# Second-order perturbation theory made rigorous with dressed annihilators: one C–C π bond and one C–N σ bond of azete with its N–C4 bond stretched to 1.70 Å

Azete (C₃H₃N, SMILES C1=CN=C1, with its heavy atoms numbered from the left), with its N–C4 bond stretched from 1.27 to 1.70 Å. Bond lengths in Å: C1–C4 1.33. We keep 4 electrons in 4 localized RHF/6-31G orbitals, and freeze the other 24. Filled in the mean field: 1 = σ(N–C4), 2 = π(C1–C4). Empty: 3 = π*(C1–C4), 4 = σ*(N–C4).

H = Σ h_pq E_pq + ½ Σ (pq|rs) (E_pq E_rs − δ_qr E_ps), where E_pq = a†_p↑ a_q↑ + a†_p↓ a_q↓. It is defined by these rounded integrals, in units of 5 millihartree, with h_pq = h_qp and (pq|rs) = (qp|rs) = (rs|pq). Any others are zero.
h11 = −381, h22 = −311, h33 = −260, h44 = −270, h14 = 21, h23 = 28
(11|11) = 122, (11|22) = 69, (11|33) = 74, (11|44) = 117, (22|22) = 91, (22|33) = 94, (22|44) = 73, (33|33) = 101, (33|44) = 78, (44|44) = 120
(12|12) = 2, (13|13) = 3, (14|14) = 35, (23|23) = 29, (24|24) = 2, (34|34) = 3
(11|14) = 6, (11|23) = −16, (22|14) = −15, (22|23) = 1, (33|14) = −18, (33|23) = −1, (44|14) = 3, (44|23) = −18
(12|13) = −2, (12|24) = −2, (12|34) = 2, (13|24) = 2, (13|34) = −3, (14|23) = 9, (24|34) = −3

Proved bounds are rounded outwards, and the gaps between them come from the printed numbers. Means, estimates and other approximate numbers below are rounded one at a time, so a list of them can miss its exact total in the last digit, and one that shows as zero may just be small.

The aim is to bound the lowest energy E of 4 electrons from below. The plan, which follows Hastings, is to square operators that annihilate the ground state to first order in the repulsion. Write E12 for E_pq with p = 1 and q = 2, n1 = E11, T12 = E12 + E21, a1 = a_1↑ and |A|² = A†A.

## Normal order about the mean field

The mean-field determinant Φ = |2200⟩ has the energy −899, which is worked out below. Let i and j run over its filled orbitals and a and b over its empty ones, and count holes and excited electrons by x1 = 2 − n1, x2 = 2 − n2, x3 = n3 and x4 = n4. Then
H = −899 + F + V + V† + W,
where V = ½ Σ (ia|jb) E_ai E_bj excites two electrons:
V = 1.5 E31² + 2 E31E42 + 17.5 E41² + 9 E41E32 + 14.5 E32² + E42²
W is the rest of the repulsion, written with operators X_pq (p ≤ q) that give zero on Φ: the de-excitations E_ia, the T_ij and T_ab, and δn_p, which is n_p less its value in Φ. It is Σ (pq|rs) X_pq† X_rs, with a factor ½ on each term in which neither X is a de-excitation. That leaves a one-electron operator F. It is the Fock operator, measured from Φ,
123 x1 + 84 x2 + 44 x3 + 73 x4 − T14 − T23
less the self-repulsion that W gives to a single hole or excited electron, which is ½ Σ_k (ik|kj) or ½ Σ_c (ac|cb), summed over the orbitals on its own side:
F = 61 x1 + 37.5 x2 − 8 x3 + 11.5 x4 − T14 − T23

## A trial state

H is small enough to diagonalize numerically, so we use the ground state and its energy to choose a short trial state, allowing up to seven configurations and 26 determinants in all. For an upper bound, mix these configurations, where |2200⟩ means a†_1↑ a†_1↓ a†_2↑ a†_2↓ acting on the vacuum, and so on:
φ1 = |2200⟩
φ2 = |2020⟩
φ3 = |0202⟩
φ4 = |↑↑↓↓⟩ − 2|↑↓↑↓⟩ + |↑↓↓↑⟩ + |↓↑↑↓⟩ − 2|↓↑↓↑⟩ + |↓↓↑↑⟩
φ5 = |0022⟩
The determinant |2200⟩ has the energy −2·381 − 2·311 + 122 + 91 + 4·69 − 2·2 = −899. By the Slater–Condon rules, the lower triangle of ⟨φi|H + 899|φj⟩ is
φ1: 0
φ2: 29, 130
φ3: 35, 0, 236
φ4: 54, 42, 42, 2538
φ5: 0, 35, 29, 54, 366
Take ψ = 200 φ1 − 42 φ2 − 28 φ3 − 3 φ4 + 6 φ5. Then ⟨ψ|H + 899|ψ⟩ = −505326 and ⟨ψ|ψ⟩ = 42692, so E ≤ −899 − 505326/42692 ≤ −910.83.

For comparison, second-order perturbation theory lowers the energy by Σ (ia|jb)(2 (ia|jb) − (ib|ja))/(ε_a + ε_b − ε_i − ε_j). With the diagonal of the Fock matrix as ε, and one term for each set of orbitals, that is 9/334 + 268/324 + 1225/392 + 841/256 + 4/314 ≈ 7.28. It is an estimate, and not a bound in either direction.

## Dropping the rest of the repulsion

W gives zero on Φ, so dropping it costs nothing at first order. But it has to be nonnegative, and the factor ½, or the rounding of the integrals, can spoil that. Here |E24|² has the coefficient 2, T34² has 1.5 and each of their cross terms −3, whose square is more than the product. Add a little of some |X|², and pay for that out of F, using |E_ia|² ≤ x_i + x_a, δn_p² ≤ 2 x_p, and T_pq² ≤ 2 x_p + 2 x_q for two filled or two empty orbitals. Where W has some to spare, it can give to F instead, because an integer q has q² ≥ ±q. We tune these amounts numerically for the best bound, together with the weights of the squares in the next section.

Since the δn add up to zero, δn4 can be eliminated, and an exact Cholesky factorization of the coefficients then shows that
W + 0.9 T12² + 2.1|E13|² + 3.1|E24|² + 1.8 T34² − 2.9 δn1² − 1.5 δn2² ≥ 0.
The terms after W are at most x1 + 3.4 x2 + 5.7 x3 + 6.7 x4, which comes out of F.

## Dressing the annihilators

To first order the ground state is (1 − ½ Σ t_iajb E_ai E_bj) Φ, for some amplitudes t. To that order it is annihilated by a_a + θ_a and by a_i† + θ_i, where
θ_a = Σ t_iajb a_i E_bj (summed over i, j, b) and θ_i = −Σ t_iajb a_a† E_bj (summed over a, j, b).
Square each of these with a weight w_p, and add its partner w_p |θ_p†|², and the same for spin down. The squares contain w_p x_p, which comes out of F. Their cross terms add up to exactly V + V† if
t_iajb = (ia|jb)/(w_i + w_a + w_j + w_b).
What remains is the anticommutator w_p (θ†θ + θθ†), in which the partner has cancelled the terms with six fermion operators. To bound it, expand θ = Σ c_m m, where each m is a different product of three operators that create holes or excited electrons. Each m†m + mm† is at most 1. If m and m′ have no factor in common, m† anticommutes with m′. If they share one or two factors, their cross terms are at most ½ |c c′| or |c c′| times the number of holes and excited electrons in the spin orbitals that they don't share.

The constants add up to the second-order formula with w_a in place of ε_a and −w_i in place of ε_i, so the weights should be as large as F allows. Its coefficients of x, after paying for W, are (60, 34.1, −13.7, 4.8). There are as many holes as excited electrons, so a chemical potential can move any amount from one side to the other. Only the sums w_i + w_a matter, and the tightest limit is about w2 + w3 ≤ 20.4. It can be worth exceeding a limit, but then the leftover one-electron operator goes negative, and that is paid for below. To avoid that, some must also be kept back for the cross terms, and a term b T_pq between two filled or two empty orbitals needs the amounts kept back from them to have a product of about b² or more. We alternate between tuning and adjusting what is kept back for the cross terms, and stop after three adjustments. Tuning the weights numerically, together with the changes to W, gives
w1 = 32, w2 = 7.4, w3 = 7.4, w4 = 18
The second-order formula then gives 9/78.8 + 268/64.8 + 1225/100 + 841/29.6 + 4/50.8 ≈ 44.99.
With Σ for the sum over the two spins, and rounding up,
θ1 = −(3/78.8) a3†E31 − (2/64.8) a3†E42 − (35/100) a4†E41 − (9/64.8) a4†E32
32 Σ (θ1†θ1 + θ1θ1†) ≤ 9.98 + 1.73 x1 + 2.32 x2 + 2.77 x3 + 2.4 x4
θ2 = −(9/64.8) a3†E41 − (29/29.6) a3†E32 − (2/64.8) a4†E31 − (2/50.8) a4†E42
7.4 Σ (θ2†θ2 + θ2θ2†) ≤ 14.71 + 1.19 x1 + 1.05 x2 + 1.39 x3 + 1.48 x4
θ3 = (3/78.8) a1E31 + (2/64.8) a1E42 + (9/64.8) a2E41 + (29/29.6) a2E32
7.4 Σ (θ3†θ3 + θ3θ3†) ≤ 14.7 + 1.47 x1 + 1.38 x2 + 1.05 x3 + 1.19 x4
θ4 = (35/100) a1E41 + (9/64.8) a1E32 + (2/64.8) a2E31 + (2/50.8) a2E42
18 Σ (θ4†θ4 + θ4θ4†) ≤ 5.62 + 1.36 x1 + 1.57 x2 + 1.31 x3 + 0.98 x4

Subtracting all this leaves the one-electron operator
22.25 x1 + 20.38 x2 − 27.62 x3 − 19.25 x4 − T14 − T23
It is zero in Φ. Filling the lowest eigenvectors of its matrix, with their eigenvalues bounded in exact arithmetic, shows that it is never below −15.36. Hence
E ≥ −899 − 9.98 − 14.71 − 14.7 − 5.62 − 15.36 = −959.37

The lower bound is at most 48.54 below the upper bound. Evaluating each nonnegative part in ψ shows where that slack lies.

| part | slack |
| --- | --- |
| the squares of the dressed operators | 23.85 |
| their partners | 1.57 |
| the bounds on the anticommutators | 1.72 |
| the dropped W, and the bounds on the terms added to it | 6.54 |
| the leftover one-electron operator | 14.85 |
| rounding of the total and of the rows above | 0.01 |

We also tried keeping parts of |E14|² and |E23|² back from W and dressing them too, but that didn't raise the bound, so we stay with the simpler proof. For such a try we roughly estimate each de-excitation's gain, and take up to four, in the order of their orbitals, from those whose estimates are over 8% of the largest.

## Result

So −959.37 ≤ E ≤ −910.83 is proved for this Hamiltonian. The window is 48.54 wide (about 243 millihartree), against the 11.83 by which the upper bound lies below the mean-field determinant. Diagonalizing in floating point gives E ≈ −910.89, which isn't part of the proof.

# The same method for one C–C σ bond and one C–H σ bond of cyclobutanone with its C4–H9 bond stretched to 1.45 Å

Cyclobutanone (C₄H₆O, SMILES O=C1CCC1, with its heavy atoms numbered from the left), with its C4–H9 bond stretched from 1.09 to 1.45 Å. Bond lengths in Å: C3–C4 1.54. We keep 4 electrons in 4 localized RHF/6-31G* orbitals, and freeze the other 34. Filled in the mean field: 1 = σ(C3–C4), 2 = σ(C4–H9). Empty: 3 = σ*(C4–H9), 4 = σ*(C3–C4).

H = Σ h_pq E_pq + ½ Σ (pq|rs) (E_pq E_rs − δ_qr E_ps), where E_pq = a†_p↑ a_q↑ + a†_p↓ a_q↓. It is defined by these rounded integrals, in millihartree, with h_pq = h_qp and (pq|rs) = (qp|rs) = (rs|pq). Any others are zero.
h11 = −2120, h22 = −1814, h33 = −1361, h44 = −1223, h12 = −99, h13 = −37, h14 = 149, h23 = −190, h24 = 47, h34 = 45
(11|11) = 694, (11|22) = 363, (11|33) = 393, (11|44) = 622, (22|22) = 574, (22|33) = 557, (22|44) = 365, (33|33) = 584, (33|44) = 398, (44|44) = 612
(12|12) = 14, (13|13) = 18, (14|14) = 151, (23|23) = 161, (24|24) = 16, (34|34) = 21
(11|12) = 8, (11|13) = −4, (11|14) = −3, (11|23) = 105, (11|24) = −28, (11|34) = −7, (22|12) = 21, (22|13) = 24, (22|14) = −79, (22|23) = −5, (22|24) = −3, (22|34) = −9, (33|12) = 16, (33|13) = 18, (33|14) = −95, (33|23) = 6, (33|34) = −2, (44|12) = 5, (44|13) = −5, (44|23) = 109, (44|24) = −21, (44|34) = −1
(12|13) = 14, (12|14) = −12, (12|23) = 9, (12|24) = −12, (12|34) = −14, (13|14) = −7, (13|23) = −1, (13|24) = −12, (13|34) = −17, (14|23) = −43, (14|24) = −6, (14|34) = −6, (23|24) = −6, (23|34) = 6, (24|34) = 16

The aim is to bound the lowest energy E of 4 electrons from below.

## Normal order about the mean field

The mean-field determinant Φ = |2200⟩ has the energy −5176, which is worked out below. Let i and j run over its filled orbitals and a and b over its empty ones, and count holes and excited electrons by x1 = 2 − n1, x2 = 2 − n2, x3 = n3 and x4 = n4. Then
H = −5176 + F + V + V† + W,
where V = ½ Σ (ia|jb) E_ai E_bj excites two electrons:
V = 9 E31² − 7 E31E41 − E31E32 − 12 E31E42 + 75.5 E41² − 43 E41E32 − 6 E41E42 + 80.5 E32² − 6 E32E42 + 8 E42²
W is the rest of the repulsion, written with operators X_pq (p ≤ q) that give zero on Φ: the de-excitations E_ia, the T_ij and T_ab, and δn_p, which is n_p less its value in Φ. That leaves a one-electron operator F. It is the Fock operator, measured from Φ,
714 x1 + 528 x2 + 360 x3 + 584 x4 − 70 T12 − 2 T13 + T23 + 26 T34
less the self-repulsion that W gives to a single hole or excited electron, which is ½ Σ_k (ik|kj) or ½ Σ_c (ac|cb), summed over the orbitals on its own side:
F = 360 x1 + 234 x2 + 57.5 x3 + 267.5 x4 − 55.5 T12 − 2 T13 + T23 + 27.5 T34

## A trial state

H is small enough to diagonalize numerically, so we use the ground state and its energy to choose a short trial state, allowing up to seven configurations and 26 determinants in all. For an upper bound, mix these configurations, where |↑↓02⟩ means a†_1↑ a†_2↓ a†_4↑ a†_4↓ acting on the vacuum, and so on:
φ1 = |2200⟩
φ2 = |2020⟩
φ3 = |0202⟩
φ4 = |↑↑↓↓⟩ − 2|↑↓↑↓⟩ + |↑↓↓↑⟩ + |↓↑↑↓⟩ − 2|↓↑↓↑⟩ + |↓↓↑↑⟩
φ5 = |0022⟩
φ6 = |↑↓02⟩ − |↓↑02⟩
φ7 = |20↑↓⟩ − |20↓↑⟩
The determinant |2200⟩ has the energy −2·2120 − 2·1814 + 694 + 574 + 4·363 − 2·14 = −5176. By the Slater–Condon rules, the lower triangle of ⟨φi|H + 5176|φj⟩ is
φ1: 0
φ2: 161, 1028
φ3: 151, 0, 1716
φ4: −258, −174, −174, 17946
φ5: 0, 151, 161, −258, 2754
φ6: 12, 0, −124, −210, −2, 3184
φ7: −12, 72, 0, 384, 14, 30, 2652
Take ψ = 200 φ1 − 30 φ2 − 17 φ3 + 2 φ4 + 3 φ5 − φ6 + φ7. Then ⟨ψ|H + 5176|ψ⟩ = −1671380 and ⟨ψ|ψ⟩ = 41250, so E ≤ −5176 − 1671380/41250 ≤ −5216.5.

For comparison, second-order perturbation theory lowers the energy by Σ (ia|jb)(2 (ia|jb) − (ib|ja))/(ε_a + ε_b − ε_i − ε_j). With the diagonal of the Fock matrix as ε, and one term for each set of orbitals, that is 324/2148 + 98/2372 + 2/1962 + 5908/2186 + 22801/2596 + 72/2410 + 25921/1776 + 72/2000 + 256/2224 ≈ 26.5.

## Dropping the rest of the repulsion

W gives zero on Φ, so dropping it costs nothing at first order. But it has to be nonnegative, and the factor ½, or the rounding of the integrals, can spoil that. Here |E13|² has the coefficient 18, T34² has 10.5 and each of their cross terms −17, whose square is more than the product. Add a little of some |X|², and pay for that out of F, using |E_ia|² ≤ x_i + x_a, δn_p² ≤ 2 x_p, and T_pq² ≤ 2 x_p + 2 x_q for two filled or two empty orbitals. Where W has some to spare, it can give to F instead, because an integer q has q² ≥ ±q.

Since the δn add up to zero, δn4 can be eliminated, and an exact Cholesky factorization of the coefficients then shows that
W + 14 δn4² + 7 T12² + 12|E13|² + 12|E24|² + 7 T34² − 36 δn1² − 17 δn2² ≥ 0.
The terms after W are at most −10 x1 + 9 x2 + 26 x3 + 54 x4, which comes out of F.

## Dressing the annihilators

The constants add up to the second-order formula with w_a in place of ε_a and −w_i in place of ε_i, so the weights should be as large as F allows. Its coefficients of x, after paying for W, are (370, 225, 31.5, 213.5). Only the sums w_i + w_a matter, and the tightest limit is about w2 + w3 ≤ 256.5. It can be worth exceeding a limit, but then the leftover one-electron operator goes negative, and that is paid for below. Tuning the weights numerically, together with the changes to W, gives
w1 = 137, w2 = 84, w3 = 84, w4 = 226
The second-order formula then gives 324/442 + 98/584 + 2/389 + 5908/531 + 22801/726 + 72/673 + 25921/336 + 72/478 + 256/620 ≈ 121.3.
With Σ for the sum over the two spins, and rounding up,
θ1 = −(18/442) a3†E31 + (7/584) a3†E41 + (1/389) a3†E32 + (12/531) a3†E42 + (7/584) a4†E31 − (151/726) a4†E41 + (43/531) a4†E32 + (6/673) a4†E42
137 Σ (θ1†θ1 + θ1θ1†) ≤ 15.3 + 3.4 x1 + 4.3 x2 + 6 x3 + 5.6 x4
θ2 = (1/389) a3†E31 + (43/531) a3†E41 − (161/336) a3†E32 + (6/478) a3†E42 + (12/531) a4†E31 + (6/673) a4†E41 + (6/478) a4†E32 − (16/620) a4†E42
84 Σ (θ2†θ2 + θ2θ2†) ≤ 40.6 + 4.4 x1 + 3.8 x2 + 6.1 x3 + 6.4 x4
θ3 = (18/442) a1E31 − (7/584) a1E41 − (1/389) a1E32 − (12/531) a1E42 − (1/389) a2E31 − (43/531) a2E41 + (161/336) a2E32 − (6/478) a2E42
84 Σ (θ3†θ3 + θ3θ3†) ≤ 40.7 + 6.3 x1 + 6 x2 + 4.2 x3 + 4.8 x4
θ4 = −(7/584) a1E31 + (151/726) a1E41 − (43/531) a1E32 − (6/673) a1E42 − (12/531) a2E31 − (6/673) a2E41 − (6/478) a2E32 + (16/620) a2E42
226 Σ (θ4†θ4 + θ4θ4†) ≤ 24.8 + 8.2 x1 + 8.9 x2 + 7 x3 + 5.3 x4

Subtracting all this leaves the one-electron operator
210.7 x1 + 118 x2 − 75.8 x3 − 34.6 x4 − 55.5 T12 − 2 T13 + T23 + 27.5 T34
It is zero in Φ. Filling the lowest eigenvectors of its matrix, with their eigenvalues bounded in exact arithmetic, shows that it is never below −1.6. Hence
E ≥ −5176 − 15.3 − 40.6 − 40.7 − 24.8 − 1.6 = −5299

The lower bound is at most 82.5 below the upper bound.

| part | slack |
| --- | --- |
| the squares of the dressed operators | 54.2 |
| their partners | 2.1 |
| the bounds on the anticommutators | 3.1 |
| the dropped W, and the bounds on the terms added to it | 16.9 |
| the leftover one-electron operator | 6.2 |

## Dressing the de-excitations too

The squares would vanish on the ground state, to first order, if their amplitudes were right. But moving the pair from 2 to 3 has t ≈ 0.48, against 0.15 in ψ, because its denominator is too small. The dropped W contains (ia|ia) |E_ia|², which repels the state in which both electrons have moved from i to a. So keep a part k |E_ia|² back from W, and dress it as well. Between the occupations (2, 0) and (0, 2) of i and a, |E_ia|² + t (E_ai² + E_ia²) + 2t² is at least the square 2 (t, 1)ᵀ(t, 1), and elsewhere it is nonnegative. That adds 2k to the denominator D = 2 w_i + 2 w_a of this one amplitude. If all of K = (ia|ia) could be kept, the gain would be K²/D − K²/(D + 2K).

| i → a | K | D | estimated gain |
| --- | --- | --- | --- |
| 1 → 3 | 18 | 442 | 0.1 |
| 1 → 4 | 151 | 726 | 9.2 |
| 2 → 3 | 161 | 336 | 37.8 |
| 2 → 4 | 16 | 620 | 0.0 |

But the more is kept, the more it costs to keep the rest of W nonnegative. In this step we consider only the de-excitations whose estimated gains are over 8% of the largest, and at most the first four of those. Try it for 1 → 4 and 2 → 3. Tuning everything again keeps little or nothing for 1 → 4, so leave that one out and tune once more. That gives k = 27 for 2 → 3.

Since the δn add up to zero, δn4 can be eliminated, and an exact Cholesky factorization of the coefficients then shows that
W − 27|E23|² + 2 δn3² + 13 δn4² + 5 T12² + 17|E13|² + 5|E14|² + 15|E24|² + 5 T34² − 34 δn1² − 18 δn2² ≥ 0.
Apart from those kept back, the terms after W are at most −2 x1 + 7 x2 + 31 x3 + 56 x4, which comes out of F.

The weights from the same tuning are
w1 = 137, w2 = 81, w3 = 81, w4 = 231
for which the second-order formula gives 324/436 + 98/586 + 2/380 + 5908/530 + 22801/736 + 72/680 + 25921/378 + 72/474 + 256/624 ≈ 112.3.
With the new denominators in the θ,
137 Σ (θ1†θ1 + θ1θ1†) ≤ 15 + 3.3 x1 + 4.3 x2 + 6 x3 + 5.5 x4
81 Σ (θ2†θ2 + θ2θ2†) ≤ 31.3 + 3.9 x1 + 3.3 x2 + 5.3 x3 + 5.6 x4
81 Σ (θ3†θ3 + θ3θ3†) ≤ 31.5 + 5.6 x1 + 5.3 x2 + 3.6 x3 + 4.2 x4
231 Σ (θ4†θ4 + θ4θ4†) ≤ 24.9 + 8.2 x1 + 9 x2 + 7.1 x3 + 5.4 x4
27 (|E23|² + (161/378)(E32² + E23²)) ≥ −9.8

Subtracting all this leaves the one-electron operator
204 x1 + 124.1 x2 − 76.5 x3 − 40.2 x4 − 55.5 T12 − 2 T13 + T23 + 27.5 T34
It is zero in Φ. Filling the lowest eigenvectors of its matrix, with their eigenvalues bounded in exact arithmetic, shows that it is never below −1.1. Hence
E ≥ −5176 − 15 − 31.3 − 31.5 − 24.9 − 9.8 − 1.1 = −5289.6

The lower bound is at most 73.1 below the upper bound.

| part | slack |
| --- | --- |
| the squares of the dressed operators | 42.4 |
| their partners | 1.7 |
| the bounds on the anticommutators | 3.0 |
| the dressed E23 | 4.3 |
| the dropped W, and the bounds on the terms added to it | 16.0 |
| the leftover one-electron operator | 5.7 |

## Result

So −5289.6 ≤ E ≤ −5216.5 is proved for this Hamiltonian. The window is 73.1 millihartree wide, against the 40.5 by which the upper bound lies below the mean-field determinant. Diagonalizing in floating point gives E ≈ −5217.1, which isn't part of the proof.